Beyond T2 with three-electron density matrices: cyclopentadienone (C₅H₄O) with C1–O at 1.7 Å, (8e, 8o)

The model geometry is planar C2v, with these bond lengths in Å: C1–O 1.20; C1–C2, C1–C5 1.50; C2–C3, C4–C5 1.33; C3–C4 1.48; C2–H1, C5–H4 1.07; C3–H2, C4–H3 1.08. Angles: C5–C1–C2 105°, H1–C2–C1 123°, H2–C3–C2 128°. From there C1–O is set to 1.7 Å, the pieces moving rigidly. H is the Coulomb Hamiltonian of 8 electrons in the 8 natural orbitals of a ¹A₁ CASSCF/6-31G solution, with 17 inner orbitals (10 a₁, 7 b₂) kept full. This finite model is defined by its integrals in double precision, and its lower bounds say nothing about the continuum.

Orbitals (C2v labels; main atomic weights):
1 (b₁): π(C–C); C3/C4 2p 48%, C2/C5 2p 39%
2 (a₁): σ(C1–O); O 2p 60%, C1 2p 30%
3 (a₂): π(C2–C3, C4–C5); C2/C5 2p 64%, C3/C4 2p 36%
4 (b₁): π(C1–O); O 2p 60%, C1 2p 28%
5 (b₁): mixed π; O 2p 37%, C1 2p 37%
6 (a₁): σ*(C1–O); O 2p 39%, C1 2p 36%
7 (b₁): π*(C–C); C2/C5 2p 54%, C1 2p 22%
8 (a₂): π*(C–C); C3/C4 2p 64%, C2/C5 2p 36%

The determinant Φ with occupations |22220000⟩ lies at −266.1882 hartree. E is H's lowest singlet eigenvalue, in millihartree (mEh) from there, and −E will be called the correlation energy. How much of the gap that the two-electron conditions leave do the four three-electron conditions close, and which of them matter?

Energy bounds are rounded outwards (lower ones down, upper ones up). The gaps and percentages that follow come from the printed numbers, except the last sentence's shares, which are rounded to add up to 100%.

⟨H⟩ is linear in the one- and two-electron density matrices (the moments), so its minimum under conditions that every state obeys is a lower bound, here certified in interval arithmetic. The minimizing moments are called the optimum. With annihilators a, occupations n = a†a and their total N, ⟨B†B⟩ ≥ 0 for any linear combination B of monomials aa (D), a†a† (Q) or a†a (G). For aaa (T1) or a†aa (T2), the three-electron terms cancel in ⟨B†B + BB†⟩ ≥ 0. The moments are spin-invariant, and obey the sum rules ⟨X(N − 8)⟩ = ⟨XS_z⟩ = 0 for X = 1 or a†a.

Full CI (492 ¹A₁ functions) gives a state Ψ with the leading weights |22220000⟩ 0.737, |22202000⟩ 0.10, |21211100⟩ 0.025, |20220200⟩ 0.020, |12120011⟩ 0.016, |12121001⟩ 0.012. Ψ proves E ≤ −222.6482 and is numerically exact, so a lower bound's gap to that is its own slack. With two-electron moments alone:
conditions | E ≥ | gap | gap over −E | seconds
DQG | −244.3 | 21.6518 | 9.7% | 0.1
DQG+T1 | −231.44 | 8.7918 | 3.9% | 0.3
DQG+T1+T2 | −224.80 | 2.1518 | 0.97% | 1.9

T1 and T2 each ask only that a sum of two squares be positive. With three-electron moments as further unknowns, each square can be held positive alone: ⟨B†B⟩ ≥ 0 for B of type aaa (D3) and a†a†a† (Q3), which add up to T1, and a†aa (E3) and a†a†a (F3), which add up to T2. The sum rules, now also with X = a†a†aa, tie the 56 electron triples to the 28 pairs. The unknowns grow from 352 to 4,488, and the new conditions are matrices of these sizes, by spatial symmetry.
operators | a₁ | a₂ | b₁ | b₂
D3, Q3, spin 1/2 | 42 | 42 | 52 | 32
D3, Q3, spin 3/2 | 14 | 14 | 12 | 16
E3, F3, spin 1/2 | 128 | 128 | 160 | 96
E3, F3, spin 3/2 | 56 | 56 | 64 | 48

Each line below adds some of them to DQG+T1+T2. An eigenvalue is the least value of a condition's mean square over B with coefficients of norm 1, and the last column has those below −10⁻⁵ of the conditions left out, at the optimum found. That optimum is uncertified. Its three-electron moments do not enter ⟨H⟩ and need not be unique, so one violated inequality can sometimes be mended at no cost, even where the whole condition cannot.
added | E ≥ | gap over −E | share of the DQG+T1+T2 gap closed | seconds | eigenvalues
D3 and Q3 | −224.80 | 0.97% | 0% | 47 | E3 −0.013, F3 −0.016
E3 | −223.021 | 0.17% | 83% | 51 | D3 −0.00018, Q3 −0.0033, F3 −0.0039
F3 | −223.003 | 0.16% | 84% | 51 | D3 −0.0017, Q3 −0.00013, E3 −0.0021
E3 and F3 | −222.7663 | 0.053% | 95% | 57 | D3 −0.00005, Q3 −0.00013
all four | −222.7624 | 0.051% | 95% | 61 | –

With D3 and Q3, the optimum violates F3, for example on orbitals 2 [σ(C1–O)], 4 [π(C1–O)], 5 [mixed π] and 8 [π*(C–C)]. Take B₁ = a†₂↑a†₅↑a₈↓ and B₂ = a†₂↑a†₄↑a₈↓.
rounded mean of | Ψ | optimum
B₁†B₁ = (1−n₂↑)(1−n₅↑)n₈↓ = n₈↓ − n₂↑n₈↓ − n₅↑n₈↓ + n₂↑n₅↑n₈↓ | 0.0009 | 0.0002
B₂†B₂ = (1−n₂↑)(1−n₄↑)n₈↓ | 0.0005 | 0.0000
B₁†B₂ = −(1−n₂↑)n₈↓a†₄↑a₅↑ | −0.0001 | 0.0005
In the last column B₂ has a mean square of about zero, which by Cauchy–Schwarz leaves no room for such a cross term. For B = B₁ − B₂, ⟨B†B⟩ = 0.0002 + 0.0000 − 2×0.0005 = −0.0008, against 0.0016 in Ψ. T2 lets this pass, because the optimum's ⟨BB†⟩ is about 0.92, which makes up for it. Imposing this 2×2 block alone gains next to nothing.

With E3, the optimum violates F3, for example on orbitals 1 [π(C–C)], 2 [σ(C1–O)], 3 [π(C2–C3, C4–C5)], 4 [π(C1–O)], 5 [mixed π] and 6 [σ*(C1–O)]. Take B₁ = a†₆↑a†₆↓a₃↓, B₂ = a†₂↑a†₂↓a₃↓, B₃ = a†₁↑a†₃↑a₄↑ and B₄ = a†₁↑a†₃↑a₅↑.
rounded mean of | Ψ | optimum
B₁†B₁ = n₃↓(1−n₆↑)(1−n₆↓) = n₃↓ − n₃↓n₆↑ − n₃↓n₆↓ + n₃↓n₆↑n₆↓ | 0.87995 | 0.87911
B₂†B₂ = (1−n₂↑)(1−n₂↓)n₃↓ | 0.03081 | 0.03081
B₃†B₃ = (1−n₁↑)(1−n₃↑)n₄↑ | 0.00219 | 0.00224
B₄†B₄ = (1−n₁↑)(1−n₃↑)n₅↑ | 0.00154 | 0.00185
B₁†B₂ = n₃↓a†₂↑a†₂↓a₆↓a₆↑ | −0.15934 | −0.15964
B₁†B₃ = a†₃↓a₆↓a₆↑a†₁↑a†₃↑a₄↑ = a†₁↑a†₃↑a†₃↓a₆↓a₆↑a₄↑ | 0.00008 | 0.00027
B₁†B₄ = a†₃↓a₆↓a₆↑a†₁↑a†₃↑a₅↑ = a†₁↑a†₃↑a†₃↓a₆↓a₆↑a₅↑ | −0.00015 | 0.00022
B₂†B₃ = a†₃↓a₂↓a₂↑a†₁↑a†₃↑a₄↑ = a†₁↑a†₃↑a†₃↓a₄↑a₂↓a₂↑ | −0.00002 | −0.00225
B₂†B₄ = a†₃↓a₂↓a₂↑a†₁↑a†₃↑a₅↑ = a†₁↑a†₃↑a†₃↓a₅↑a₂↓a₂↑ | 0.00004 | −0.00133
B₃†B₄ = (1−n₁↑)(1−n₃↑)a†₄↑a₅↑ | −0.00004 | −0.00018
For B = B₁ + 5B₂ + 4B₃ + 3B₄, the last column gives ⟨B†B⟩ = 0.87911 + 25×0.03081 + 16×0.00224 + 9×0.00185 − 10×0.15964 + 8×0.00027 + 6×0.00022 − 40×0.00225 − 30×0.00133 − 24×0.00018 = −0.02529, against 0.10488 in Ψ. T2 lets this pass, because the optimum's ⟨BB†⟩ is about 11, which makes up for it. Imposing this 4×4 block alone gains next to nothing.

The optima can be compared with Ψ. In this selection, n with no arrow counts both spins, and S is an orbital's spin.
rounded mean of | Ψ | all four | DQG+T1+T2 | DQG
n₁ | 1.931 | 1.930 | 1.929 | 1.925
n₂ | 1.901 | 1.901 | 1.894 | 1.886
n₃ | 1.886 | 1.885 | 1.883 | 1.855
n₄ | 1.704 | 1.704 | 1.706 | 1.680
n₅ | 0.319 | 0.320 | 0.319 | 0.364
n₆ | 0.100 | 0.100 | 0.106 | 0.114
n₇ | 0.087 | 0.087 | 0.088 | 0.095
n₈ | 0.073 | 0.073 | 0.075 | 0.082
a†₅↑a†₅↓a₄↓a₄↑ | −0.300 | −0.300 | −0.298 | −0.316
a†₆↑a†₆↓a₂↓a₂↑ | −0.169 | −0.169 | −0.174 | −0.182
a†₇↑a†₇↓a₃↓a₃↑ | −0.107 | −0.108 | −0.108 | −0.131
S₁·S₃ | −0.024 | −0.024 | −0.024 | −0.028
S₂·S₄ | −0.019 | −0.019 | −0.019 | −0.027

So −222.7624 ≤ E ≤ −222.6482. The three-electron conditions divide the gap by about 2.1518/0.1142 = 19, for 32 times the run time. What is left is the sum of the certificate's squares in Ψ. In the one found, before rounding, F3 holds 48%, E3 holds 47%, Q3 holds 3% and the others 2%.